Ground-state bootstrap of coupled anharmonic modes

On the whole of ℝ², with ħ = 1, H = ½(p_x² + p_y²) + V and
  V = 2x² + 0.25x⁴ + 0.5y² + y⁴ − 0.5x²y² − 2xy.
Bound the ground energy E₀ on both sides.

Bounds, including derived ones, are rounded outwards (lower ones down, upper ones up). Widths and growth factors come from the printed numbers, and keep two significant digits.

The ground state is invariant under (x, y) → (−x, −y). The partial derivatives of V are
  V_x = x³ − xy² + 4x − 2y
  V_y = −x²y + 4y³ − 2x + y
Stationarity, ⟨[H, O]⟩ = 0, gives
  O = xp_x: ⟨p_x²⟩ = ⟨x⁴⟩ − ⟨x²y²⟩ + 4⟨x²⟩ − 2⟨xy⟩
  O = yp_y: ⟨p_y²⟩ = −⟨x²y²⟩ + 4⟨y⁴⟩ − 2⟨xy⟩ + ⟨y²⟩
  O = xp_y − yp_x: −2⟨x³y⟩ + 5⟨xy³⟩ − 2⟨x²⟩ − 3⟨xy⟩ + 2⟨y²⟩ = 0
So E₀ = ⟨ε⟩, with ε = 0.75x⁴ − 1.5x²y² + 3y⁴ + 4x² − 4xy + y².

Every state has ⟨O†O⟩ ≥ 0, and the ground state also has ⟨O†[H, O]⟩ ≥ 0, as O cannot lower its energy. For O = ∂_x + W, with a polynomial W, these are ⟨P⟩ ≥ 0 and ⟨N⟩ ≥ 0, where
  P = xV_x + W² − W_x, N = ½V_xx − 2WV_x + 0.5|∇W|², and likewise in the other variables.

From below:
  O = ∂_x + 1.9x − 0.6y: P₁ = x⁴ − x²y² + 7.61x² − 4.28xy + 0.36y² − 1.9
  O = ∂_y − 0.6x + 1.4y: P₂ = −x²y² + 4y⁴ + 0.36x² − 3.68xy + 2.96y² − 1.4
  ε − 0.5P₁ − 0.5P₂ = 0.25x⁴ − 0.5x²y² + y⁴ + 0.015x² − 0.02xy − 0.66y² + 1.65
This equals 1.49 + vᵀGv, where the positive pivots of G's Gaussian elimination show that it is a sum of squares:
  v = (y², xy, x², 1), G = [1, 0, −0.26, −0.33; 0, 0.02, 0, −0.01; −0.26, 0, 0.25, 0.0075; −0.33, −0.01, 0.0075, 0.16], pivots ≈ 1.0, 0.020, 0.18, 0.012
Hence E₀ ≥ 1.49.

From above:
  O = ∂_x + 2.2x + 0.1y: N₃ = −4.4x⁴ − 0.2x³y + 4.4x²y² + 0.2xy³ − 16.1x² + 8xy − 0.1y² + 4.425
  O = ∂_y + 0.1x + 2.9y: N₄ = 0.2x³y + 5.8x²y² − 0.8xy³ − 23.2y⁴ − 0.1x² + 11.4xy + 0.2y² + 4.71
  −ε − 0.25N₃ − 0.18N₄ = 0.35x⁴ + 0.014x³y − 0.644x²y² + 0.094xy³ + 1.176y⁴ + 0.043x² − 0.052xy − 1.011y² − 1.95405
This equals −2.25 + vᵀGv:
  v = (y², xy, x², 1), G = [1.176, 0.047, −0.33, −0.5055; 0.047, 0.016, 0.007, −0.026; −0.33, 0.007, 0.35, 0.0215; −0.5055, −0.026, 0.0215, 0.29595], pivots ≈ 1.2, 0.014, 0.23, 0.021
Hence E₀ ≤ 2.25.

Give weight 1 to x and y and weight 2 to each momentum. Both conditions, for all O up to a total weight, and stationarity, for products of two such O, form a semidefinite program in the moments. Its least and greatest ⟨H⟩ bound E₀, and its duals are checked exactly. The width between the bounds is relative to the zero-point energy, E₀ − min V ≈ 1.74.

constraints | free moments | lower | upper | width | seconds
⟨V⟩ with position moments only | 8 | −0.0001 | none | — | 0.02
weight 2, without ⟨O†[H, O]⟩ ≥ 0 | 7 | 1.51 | none | — | 0.02
weight 2 (8 operators) | 7 | 1.51 | 2.13 | 0.36 | 0.04
weight 3 (16 operators) | 15 | 1.7422 | 1.767 | 0.014 | 0.07
weight 4 (30 operators) | 24 | 1.7443125 | 1.74459 | 1.6×10⁻⁴ | 0.2
weight 5 (50 operators) | 39 | 1.74432177 | 1.74432198 | 1.2×10⁻⁷ | 0.4

Trial states give E₀ ≤ 1.816 (Hartree product) and E₀ ≤ 1.74432179 (44 oscillator states a variable). The bootstrap's upper bound passes the first at weight 3.

With constraints left out at weight 4, each bound's distance from the opposite end of the best interval, [1.74432177, 1.74432179], grows by the factor in brackets:

restriction | lower | upper
momenta appear in no product | 1.7391 (×560) | 2.06 (×1200)
no product of two momenta | 1.744232 (×9.7) | 1.74473 (×1.5)
no O above weight 2 mixes variables | 1.74372 (×65) | 1.7468 (×9.2)
⟨O†O⟩ only without momenta | 1.64 (×11000) | 1.775 (×110)
⟨O†[H, O]⟩ ≥ 0 only to weight 3, stationarity kept | 1.7422 (×230) | 1.767 (×85)

The same constraints bound other means. The further columns are uncertified.

mean of | certified at weight 4 | a loose optimum at weight 2, without ⟨O†[H, O]⟩ ≥ 0 | Hartree product state
x² | [0.26503, 0.26512] | 0.31 | 0.24
y² | [0.28942, 0.28997] | 0.41 | 0.26
xy | [0.07681, 0.07701] | 0.13 | 0 within 10⁻⁴
x⁴ | [0.20531, 0.20547] | 0.096 | 0.17
p_x² | [1.02336, 1.02346] | 0.94 | 1.05

The covariance of x and y is in [0.07681, 0.07701], so they are correlated. O = 0.88x + y − 0.02x³ + 0.02x²y − 0.06xy² has zero mean, ⟨O[H, O]⟩ ≤ 0.8582 and ⟨O²⟩ ≥ 0.6097, so E₁ − E₀ ≤ 1.408 (diagonalization gives 1.400). The variance of x is at least 0.265, so the dipole sum rule makes its polarizability at least 4 × 0.265² ≥ 0.280.